Lowest level of a polyomino of 16 squares with free, repulsive and attractive walls

A B · · ·
C D E F ·
· G H I ·
J K L M N
O P · · ·

In the union of these 16 unit squares, a particle has the energy ∫|∇ψ|² + ∮αψ², so that ∂ψ/∂n + αψ = 0 on the boundary. Here α = −1 along the left of AC; α = 1 along the left of G; and α = 0 (free, or Neumann) on every other wall. Bound the lowest eigenvalue λ, in the continuum, and decide its sign. Then bound the probabilities of some well-occupied squares.

Bounds, including those on probabilities, are rounded outwards (lower ones down, upper ones up). Gaps and the probabilities' ranges come from the printed numbers.

A constant ψ gives λ ≤ (1×1 − 1×2)/16 = −1/16. Along a straight run of squares, the energy per unit probability is at least the lowest level of an interval with the same length and end coefficients.

direction | runs | length | α at the ends | level ≥
along x | AB | 2 | −1, 0 | −1.067
along x | CDEF | 4 | −1, 0 | −1.002
along x | GHI | 3 | 0, 1 | 0.157
along x | JKLMN | 5 | 0, 0 | 0
along x | OP | 2 | 0, 0 | 0
along y | AC, JO | 2 | 0, 0 | 0
along y | BDGKP | 5 | 0, 0 | 0
along y | EHL, FIM | 3 | 0, 0 | 0
along y | N | 1 | 0, 0 | 0

No square's two runs are cheaper than A's, so slicing gives λ ≥ −1.067.

From above, try a piecewise bilinear ψ with these corner values:

19  7  4  ·  ·  ·
18  7  3  1  0  ·
18  4  1  1  0  ·
 0  0  1  0  0  0
 0  0  0  0  0  0
 0  0  0  ·  ·  ·

Summed over A to P, ∫|∇ψ|² = (796 + 76 + 960 + 112 + 16 + 6 + 46 + 4 + 4 + 0 + 4 + 4 + 0 + 0 + 0 + 0)/6 = 338 and ∫ψ² = (6250 + 1030 + 5448 + 562 + 88 + 12 + 100 + 22 + 4 + 0 + 4 + 4 + 0 + 0 + 0 + 0)/36 = 1127/3. The integral of ψ² is 1999/3 where α = −1 and 16/3 where α = 1. So λ ≤ −969/1127 ≤ −0.8598.

Hersch's method gives each shared edge its own number p, and adds p∫ψ² over that edge to the energy on one side and −p∫ψ² on the other, which changes nothing in total. Each square then separates into intervals with these Robin coefficients at their ends (α at walls), and λ is at least the lowest square's level. The table gives each interval's two coefficients and its ground state, with rounded constants and coordinates measured within the square, and adds up the exact levels, each rounded down.

square | x ends: ground state | y ends: ground state | level ≥
A | (−1, 0.89): cosh(1.02(1−x) + 1.4) | (0.05, 0): cos(0.222(1−y)) | −1.036 + 0.049 = −0.987
B | (−0.89, 0): cosh(1.11(1−x)) | (0.28, 0): cos(0.506(1−y)) | −1.228 + 0.255 = −0.973
C | (−1, 1.25): sinh(0.963(1−x) + 1.0) | (0, −0.05): cosh(0.225y) | −0.928 − 0.051 = −0.979
D | (−1.25, 1.17): cosh(1.26(1−x) + 1.7) | (1.6, −0.28): sin(0.773y + 0.45) | −1.581 + 0.597 = −0.984
E | (−1.17, 0.91): cosh(1.20(1−x) + 0.99) | (0.55, 0): cos(0.680(1−y)) | −1.439 + 0.462 = −0.977
F | (−0.91, 0): cosh(1.12(1−x)) | (0.32, 0): cos(0.537(1−y)) | −1.265 + 0.288 = −0.977
G | (1, 0.93): cos(1.29x − 0.66) | (1.25, −1.6): cosh(1.62y + 1.0) | 1.655 − 2.613 = −0.958
H | (−0.93, 0.8): cosh(0.955(1−x) + 1.2) | (1.03, −0.55): sinh(0.273y + 0.27) | −0.912 − 0.075 = −0.987
I | (−0.8, 0): cosh(1.03(1−x)) | (0.61, −0.32): sin(0.294y + 0.45) | −1.066 + 0.086 = −0.980
J | (0, −1.02): cosh(1.22x) | (0.61, 0): cos(0.710(1−y)) | −1.480 + 0.503 = −0.977
K | (1.02, −0.04): cos(0.836x − 0.88) | (0.86, −1.25): cosh(1.29y + 0.81) | 0.699 − 1.661 = −0.962
L | (0.04, 0.56): cos(0.718x − 0.056) | (0, −1.03): cosh(1.22y) | 0.515 − 1.500 = −0.985
M | (−0.56, 0.75): sinh(0.465(1−x) + 0.73) | (0, −0.61): cosh(0.870y) | −0.217 − 0.757 = −0.974
N | (−0.75, 0): cosh(0.990(1−x)) | (0, 0): 1 | −0.981
O | (0, −0.21): cosh(0.475x) | (0, −0.61): cosh(0.870y) | −0.226 − 0.757 = −0.983
P | (0.21, 0): cos(0.443(1−x)) | (0, −0.86): cosh(1.08y) | 0.196 − 1.173 = −0.977

Hence λ ≥ −0.987, set by A and H. Subdividing tightens this. Each row below uses the optimal p on its grid for the lower bound, and Rayleigh–Ritz with piecewise biquadratic functions for the upper one. The best trial state's kinetic energy is 1.06. Graded parts grow as 1:3:5:… from both ends.

parts per side | numbers p | functions | lower | upper | gap/kinetic energy | time
1 | 21 | 87 | −0.982 | −0.955 | 2.5% | 10 ms
2 equal | 106 | 301 | −0.972 | −0.960 | 1.1% | 20 ms
4 graded | 468 | 1113 | −0.9656 | −0.9624 | 0.30% | 60 ms
8 graded | 1960 | 4273 | −0.96365 | −0.96282 | 0.078% | 0.2 s
16 graded | 8016 | 16737 | −0.96310 | −0.96288 | 0.021% | 1.0 s

The attraction pulls λ below zero, which the constant trial state is the first to prove.

Add a potential ±v where the ground state has probability P. As a trial state it gives λ(±v) ≤ λ ± vP, so with λ ≤ −0.96288, Hersch's lower bounds on λ(+v) and λ(−v) confine P.

place | v | λ(+v) ≥ | λ(−v) ≥ | proved range of P | best trial state
A | 0.05 | −0.94051 | −0.98636 | 44.7% to 47.0% | 45.9%
C | 0.05 | −0.94298 | −0.98390 | 39.8% to 42.1% | 40.9%
B | 0.1 | −0.95582 | −0.97101 | 7.0% to 8.2% | 7.6%
D | 0.2 | −0.95495 | −0.97197 | 3.9% to 4.6% | 4.3%